Casimir bounds for Ni₆Cu₃ as a triangular cupola

Sites 1, 3, 5 are Cu²⁺ (s = 1/2); sites 2, 4, 6, 7, 8, 9 are Ni²⁺ (s = 1). H = Σ J Sᵢ·Sⱼ over 15 bonds (model values, cm⁻¹):
J = 20 on 1–2, 1–6, 1–7, 2–3, 3–4, 3–8, 4–5, 5–6, 5–9
J = −8 on 2–7, 4–8, 6–9, 7–8, 7–9, 8–9
Bound E₀, the lowest of its 5832 energies, by splitting H into solvable pieces.

Bounds are rounded outwards (lower ones down, upper ones up). Gaps, the slack and its shares come from the printed numbers.

If H is a sum of pieces, E₀ is at least the sum of their lowest eigenvalues. S(A) sums the spins on the sites A, so S(A)² = Σ s(s+1) + 2Σ Sᵢ·Sⱼ. Two such spins of sizes a and b, coupled to c (written a ⊗ b → c), have S(A)·S(B) = [c(c+1) − a(a+1) − b(b+1)]/2. Images are under the 3 symmetries generated by (1 3 5)(2 4 6)(7 8 9).

Minimizing each bond, E₀ ≥ −9×20×(1/2)×(1 + 1) − 6×8×1×1 = −228. That would need S₁·S(2,6,7) = −3×1 = −3, below its minimum −2.

A star is a site with some of its neighbours. A linear program shares the couplings among stars:
  20 S₁·S(2,6,7) ≥ −20×(1/2)×(3 + 1) = −40; likewise S₃·S(2,4,8) and S₅·S(4,6,9)
  −8 S₂·S₇ ≥ −8×1×1 = −8; likewise S₄·S₈ and S₆·S₉
  −8 S₇·S₈ ≥ −8×1×1 = −8; likewise S₇·S₉ and S₈·S₉
So E₀ ≥ −3×40 − 3×8 − 3×8 = −168. Triangles such as S(1,2,7)² gain nothing. Bicliques such as S(1,9)·S(6,7) gain nothing.

Any state's mean energy bounds E₀ from above. A collinear state with 2, 4, 6, 7, 8, 9 down satisfies every bond and gives −9×10 − 6×8 = −138. In a coupled state Sᵢ acts as gᵢS(A) (projection theorem), with g = 1 at first. Joining A to B adds the energy K times the product S(A)·S(B), where K = Σ J gᵢgⱼ over the bonds between them:
  Align S(2,6,7) to 3: g = 1/3, inner bonds −8×1 = −8.
  Align S(4,8) to 2: g = 1/2, inner bonds −8×1 = −8.
  S₁ with S(2,6,7), 1/2 ⊗ 3 → 5/2: product (8.75 − 0.75 − 12)/2 = −2, K = 3×20×(1/3) = 20, energy −40; g scales by (0.75 − 2)/8.75 = −1/7 and 8/7.
  S(1,2,6,7) with S(4,8), 5/2 ⊗ 2 → 9/2: product (24.75 − 8.75 − 6)/2 = 5, K = −8×(8/21)×(1/2) = −32/21, energy −160/21; g scales by (8.75 + 5)/24.75 = 5/9 and 4/9.
  S(1,2,4,6,7,8) with S₃, 9/2 ⊗ 1/2 → 4: product (20 − 24.75 − 0.75)/2 = −2.75, K = 20×(40/189) + 2×20×(2/9) = 2480/189, energy −6820/189; g scales by (24.75 − 2.75)/20 = 11/10 and −1/10.
  S(1,2,3,4,6,7,8) with S₉, 4 ⊗ 1 → 5: product (30 − 20 − 2)/2 = 4, K = −2×8×(44/189) − 8×(11/45) = −5368/945, energy −21472/945; g scales by (20 + 4)/30 = 4/5 and 1/5.
  S(1,2,3,4,6,7,8,9) with S₅, 5 ⊗ 1/2 → 9/2: product (24.75 − 30 − 0.75)/2 = −3, K = 20×(44/225) + 20×(176/945) + 20×(1/5) = 10996/945, energy −10996/315.
So E₀ ≤ −2×8 − 40 − 160/21 − 6820/189 − 21472/945 − 10996/315 = −472/3, with S = 9/2.

method | certified E₀ | relative gap to −164.16
15 bonds | ≥ −228.00 | 39%
+ 57 stars | ≥ −168.00 | 2.3%
+ 4 triangles | ≥ −168.00 | 2.3%
+ 3 bicliques | ≥ −168.00 | 2.3%
+ mixtures of S(A)², S(B)², S(A)·S(B) (0.2 s) | ≥ −168.00 | 2.3%
SDP, ⟨O†O⟩ ≥ 0 for O linear in the spins (12 moments, <0.1 s) | ≥ −316.46 | 93%
SDP, O quadratic (199 moments, 0.2 s) | ≥ −164.50 | 0.21%
collinear | ≤ −138.00 | 16%
coupled | ≤ −157.33 | 4.2%
diagonalization (blocks ≤ 272, <0.1 s) | −164.17 to −164.16 | 0

Uncertified ⟨Sᵢ·Sⱼ⟩, averaged over images, in the ground state (coupled state in brackets): −0.667 (−0.612) on 1–2, −0.641 (−0.612) on 1–6, −0.656 (−0.626) on 1–7, 0.978 (0.977) on 2–7, 0.953 (0.954) on 7–8. The last split's slack, −164.16 + 168 = 3.84, divides among its pieces by how far their means in that state (from unrounded correlations) exceed their minima:
piece | mean | minimum | share with images
20 S₁·S(2,6,7) | −39.27 | −40 | 57%
−8 S₇·S₈ | −7.625 | −8 | 29%
−8 S₂·S₇ | −7.824 | −8 | 14%

Diagonalization finds S = 9/2 for the ground state. It puts other total spins, led by 7/2, above −143.10, so at least 21.06 cm⁻¹ higher.